Casimir bounds for spins 1/2 on a closed ladder of 3 rungs with crossed diagonals

All 6 sites have spin s = 1/2. H = Σ J Sᵢ·Sⱼ over 15 bonds:
J = 3 on 1–2, 1–3, 2–3, 4–5, 4–6, 5–6
J = 1 on 1–4, 1–5, 1–6, 2–4, 2–5, 2–6, 3–4, 3–5, 3–6
Bound E₀, the lowest of its 64 energies, by splitting H into solvable pieces.

Bounds are rounded outwards (lower ones down, upper ones up). Gaps come from the printed bounds.

If H is a sum of pieces, E₀ is at least the sum of their lowest eigenvalues. S(A) sums the spins on the sites A, so S(A)² = Σ s(s+1) + 2Σ Sᵢ·Sⱼ. Two such spins of sizes a and b, coupled to c (written a ⊗ b → c), have S(A)·S(B) = [c(c+1) − a(a+1) − b(b+1)]/2. Images are under the 72 symmetries generated by (5 6), (2 3), (1 4)(2 5)(3 6) and (4 5).

Minimizing each bond, E₀ ≥ −6×3×(1/2)×(1/2 + 1) − 9×(1/2)×(1/2 + 1) = −20.25. That would need S₁·S(2…6) = −5×0.75 = −3.75, below its minimum −1.75.

A star is a site with some of its neighbours. A linear program shares the couplings among stars:
  0.5 S₁·S(2,3,4) ≥ −0.5×(1/2)×(3/2 + 1) = −0.625 [18 images]
Pairs in several pieces get their full J: 6×0.5 = 3 on 1–2; 2×0.5 = 1 on 1–4 (and pairs equivalent by symmetry). So E₀ ≥ −18×0.625 = −11.25. No weights do better: ⟨Sᵢ·Sⱼ⟩ = −0.5 on 1–2, 1–3, 2–3, 4–5, 4–6, 5–6; −0.25 on 1–4, 1–5, 1–6, 2–4, 2–5, 2–6, 3–4, 3–5, 3–6 obeys all such inequalities at this energy. But it makes S(1…6)² = 4.5 + 2×(−6×0.5 − 9×0.25) = −6, below its minimum 0.

Adding cliques:
  0.5 S(1…6)² ≥ 0
  S(1,2,3)² ≥ (1/2)×(3/2) = 0.75; likewise S(4,5,6)²
Pairs in several pieces get their full J: 2 + 1 = 3 on 1–2 (and pairs equivalent by symmetry). Subtract the squares' s(s+1) terms, 9×0.75 = 6.75. So E₀ ≥ 2×0.75 − 6.75 = −5.25.

Any state's mean energy bounds E₀ from above. A collinear state with 2, 3, 4 down frustrates 1–5, 1–6, 2–3, 2–4, 3–4, 5–6 and gives −4×0.75 − 5×0.25 + 4×0.25 + 2×0.75 = −1.75. In a coupled state Sᵢ acts as gᵢS(A) (projection theorem), with g = 1 at first. Joining A to B adds the energy K times the product S(A)·S(B), where K = Σ J gᵢgⱼ over the bonds between them:
  Align S(1,3) to 1: g = 1/2, inner bonds 3×0.25 = 0.75.
  Align S(2,5) to 1: g = 1/2, inner bonds 1×0.25 = 0.25.
  S₄ with S₆, 1/2 ⊗ 1/2 → 0: product (0 − 0.75 − 0.75)/2 = −0.75, K = 3, energy −2.25.
  S(1,3) with S(2,5), 1 ⊗ 1 → 0: product (0 − 2 − 2)/2 = −2, K = 2×3×(1/2)×(1/2) + 2×1×(1/2)×(1/2) = 2, energy −4.
So E₀ ≤ 0.75 + 0.25 − 2.25 − 4 = −5.25, with S = 0.

method | certified E₀ | relative gap to −5.2500
15 bonds | ≥ −20.2500 | 286%
+ 156 stars | ≥ −11.2500 | 114%
+ 42 cliques | ≥ −5.2500 | 0
SDP, ⟨O†O⟩ ≥ 0 for O linear in the spins (2 moments, <0.1 s) | ≥ −6.7501 | 29%
SDP, O quadratic (5 moments, <0.1 s) | ≥ −5.25001 | <0.001%
collinear | ≤ −1.7500 | 67%
coupled | ≤ −5.2500 | 0

The bounds meet: E₀ = −5.25 exactly, and the coupled state minimizes every piece of the last split at once.